Critical couplings of the well e^(−r) + 10e^(−2r), from Birman–Schwinger traces

In the continuum in three dimensions, H = −∇² − g v(r) (ħ = 1, mass ½), with v(r) = e^(−r) + 10e^(−2r). Bound states with ℓ = 0 appear at couplings g₁ < g₂ < …. Bound the first two from the sums Tₙ = Σⱼ gⱼ⁻ⁿ, then repeat for v multiplied by e^(−r) and for v multiplied by r.

Bounds are rounded outwards (lower ones down, upper ones up). Percentages come from the printed numbers.

At zero energy the reduced radial function obeys f″ = −g v f. Starting from f(∞) = 1, it is regular when the Jost function D(g) = f(0) vanishes. In f = Σ(−g)ⁿfₙ, with f₀ = 1, each fₙ₊₁ is v fₙ integrated twice from infinity. With D = Σ(−g)ⁿdₙ:

v f₀ = e^(−r) + 10e^(−2r)
f₁ = e^(−r) + 5e^(−2r)/2
d₁ = 1 + 5/2 = 7/2 = 3.5
v f₁ = e^(−2r) + 25e^(−3r)/2 + 25e^(−4r)
f₂ = e^(−2r)/4 + 25e^(−3r)/18 + 25e^(−4r)/16
d₂ = 1/4 + 25/18 + 25/16 = 461/144 ≈ 3.201389
v f₂ = e^(−3r)/4 + 35e^(−4r)/9 + 2225e^(−5r)/144 + 125e^(−6r)/8
f₃ = e^(−3r)/36 + 35e^(−4r)/144 + 89e^(−5r)/144 + 125e^(−6r)/288
d₃ = 1/36 + 35/144 + 89/144 + 125/288 = 127/96 ≈ 1.322917
v f₃ = e^(−4r)/36 + 25e^(−5r)/48 + 439e^(−6r)/144 + 635e^(−7r)/96 + 625e^(−8r)/144
f₄ = e^(−4r)/576 + e^(−5r)/48 + 439e^(−6r)/5184 + 635e^(−7r)/4704 + 625e^(−8r)/9216
d₄ = 1/576 + 1/48 + 439/5184 + 635/4704 + 625/9216 = 1260169/4064256 ≈ 0.3100614
d₅ ≈ 0.04673595, d₆ ≈ 0.004907274

Decimals are shown rounded, and later steps use unrounded values. D is the determinant Π(1 − g/gⱼ) of a positive kernel, so T₁ = d₁, T₂ = d₁T₁ − 2d₂, and so on by Newton's identities:

T₂ = 49/4 − 461/72 = 421/72 ≈ 5.8472222
T₃ = 2947/144 − 3227/288 + 127/32 = 635/48 ≈ 13.229167
T₄ = 4445/96 − 194081/10368 + 889/192 − 1260169/1016064 = 31470361/1016064 ≈ 30.972814
T₅ ≈ 72.936993, T₆ ≈ 171.94567

Positivity means Tₙ^(−1/n) < g₁ < Tₙ₋₁/Tₙ. By Bonferroni's inequalities, the first zero of D cut off at order n is a lower bound for odd n and an upper one for even n. A validated node count gives 0.424072062 < g₁ < 0.424072063, and brackets give each printed bound's relative error, from the middle of that interval.

n | Tₙ^(−1/n) | Tₙ₋₁/Tₙ | zero at order n
1 | 0.285 (33%) | none | 0.285 (33%)
2 | 0.413 (2.6%) | 0.599 (41%) | none
3 | 0.4228 (0.30%) | 0.442 (4.2%) | 0.4178 (1.5%)
4 | 0.42389 (0.043%) | 0.4272 (0.74%) | 0.42451 (0.10%)
5 | 0.424043 (0.0069%) | 0.42466 (0.14%) | 0.424052 (0.0047%)
6 | 0.4240673 (0.0011%) | 0.42419 (0.028%) | 0.42407271 (0.00015%)

Four traces also define a 2×2 Ritz problem, (T₁ − gT₂)(T₃ − gT₄) = (T₂ − gT₃)², or g² − 5.095273g + 1.987517 = 0. Its roots G₁ ≈ 0.425625 and G₂ ≈ 4.6696 give g₁ ≤ 0.4257, 1.9 times closer than T₃/T₄, and g₂ ≤ 4.67. Taking G₂⁻⁴ ≈ 0.00210 out of T₄ raises that trace's bound from 0.4238916 to g₁ ≥ 0.4238988, which removes 4.0% of its error. Taking G₁⁻² ≈ 5.5201 out of T₂ gives g₂ ≥ 1.74, which is 17% below the node count's g₂ ≈ 2.1045.

For v multiplied by e^(−r):
v f₀ = e^(−2r) + 10e^(−3r)
f₁ = e^(−2r)/4 + 10e^(−3r)/9
d₁ = 1/4 + 10/9 = 49/36 ≈ 1.361111
v f₁ = e^(−4r)/4 + 65e^(−5r)/18 + 100e^(−6r)/9
f₂ = e^(−4r)/64 + 13e^(−5r)/90 + 25e^(−6r)/81
d₂ = 1/64 + 13/90 + 25/81 = 12149/25920 ≈ 0.4687114
v f₂ = e^(−6r)/64 + 433e^(−7r)/1440 + 142e^(−8r)/81 + 250e^(−9r)/81
f₃ = e^(−6r)/2304 + 433e^(−7r)/70560 + 71e^(−8r)/2592 + 250e^(−9r)/6561
d₃ = 1/2304 + 433/70560 + 71/2592 + 250/6561 ≈ 0.07206657
v f₃ = e^(−8r)/2304 + 2957e^(−9r)/282240 + 11273e^(−10r)/127008 + 32755e^(−11r)/104976 + 2500e^(−12r)/6561
f₄ = e^(−8r)/147456 + 2957e^(−9r)/22861440 + 11273e^(−10r)/12700800 + 32755e^(−11r)/12702096 + 625e^(−12r)/236196
d₄ ≈ 0.006248524
T₂ = 2401/1296 − 12149/12960 = 11861/12960 ≈ 0.9152006
T₃ = 581189/466560 − 595301/933120 + 29655821/137168640 = 5650807/6858432 ≈ 0.8239211
T₄ ≈ 1.1214482 − 0.4289650 + 0.0980906 − 0.0249941 ≈ 0.7655797
Then g² − 13.20248g + 13.01314 = 0, so 1.06907 ≤ g₁ ≤ 1.0729 and, from T₂, 4.64 ≤ g₂ ≤ 12.13.

For v multiplied by r:
v f₀ = r e^(−r) + 10r e^(−2r)
f₁ = (2 + r)e^(−r) + (5/2 + 5r/2)e^(−2r)
d₁ = 2 + 5/2 = 9/2 = 4.5
v f₁ = (2r + r²)e^(−2r) + (45r/2 + 25r²/2)e^(−3r) + (25r + 25r²)e^(−4r)
f₂ = (7/8 + r + r²/4)e^(−2r) + (70/27 + 235r/54 + 25r²/18)e^(−3r) + (175/128 + 25r/8 + 25r²/16)e^(−4r)
d₂ = 7/8 + 70/27 + 175/128 = 16709/3456 ≈ 4.834780
v f₂ = (7r/8 + r² + r³/4)e^(−3r) + (1225r/108 + 775r²/54 + 35r³/9)e^(−4r) + (94325r/3456 + 10075r²/216 + 2225r³/144)e^(−5r) + (875r/64 + 125r²/4 + 125r³/8)e^(−6r)
f₃ = (53/324 + 65r/216 + r²/6 + r³/36)e^(−3r) + (5405/6912 + 2165r/1152 + 545r²/432 + 35r³/144)e^(−4r) + (216677/216000 + 261733r/86400 + 352r²/135 + 89r³/144)e^(−5r) + (6625/20736 + 8125r/6912 + 125r²/96 + 125r³/288)e^(−6r)
d₃ = 53/324 + 5405/6912 + 216677/216000 + 6625/20736 = 163309/72000 ≈ 2.268181
d₄ ≈ 0.5925949
T₂ = 81/4 − 16709/1728 = 18283/1728 ≈ 10.58044
T₃ = 18283/384 − 16709/768 + 163309/24000 = 3135361/96000 ≈ 32.66001
T₄ ≈ 146.97005 − 51.15410 + 10.20681 − 2.37038 ≈ 103.6524
Then g² − 4.027739g + 1.167031 = 0, so 0.313408 ≤ g₁ ≤ 0.31427 and, from T₂, 1.48 ≤ g₂ ≤ 3.72.

In these two cases node counts give g₁ ≈ 1.06944 and 0.313487, and g₂ ≈ 5.5488 and 1.7508, so g₂/g₁ goes from 4.96 to 5.19 and 5.58. Bargmann's 1/T₁ now falls short of g₁ by 31% and 29%, and T₂^(−1/2) by 2.3% and 1.9%.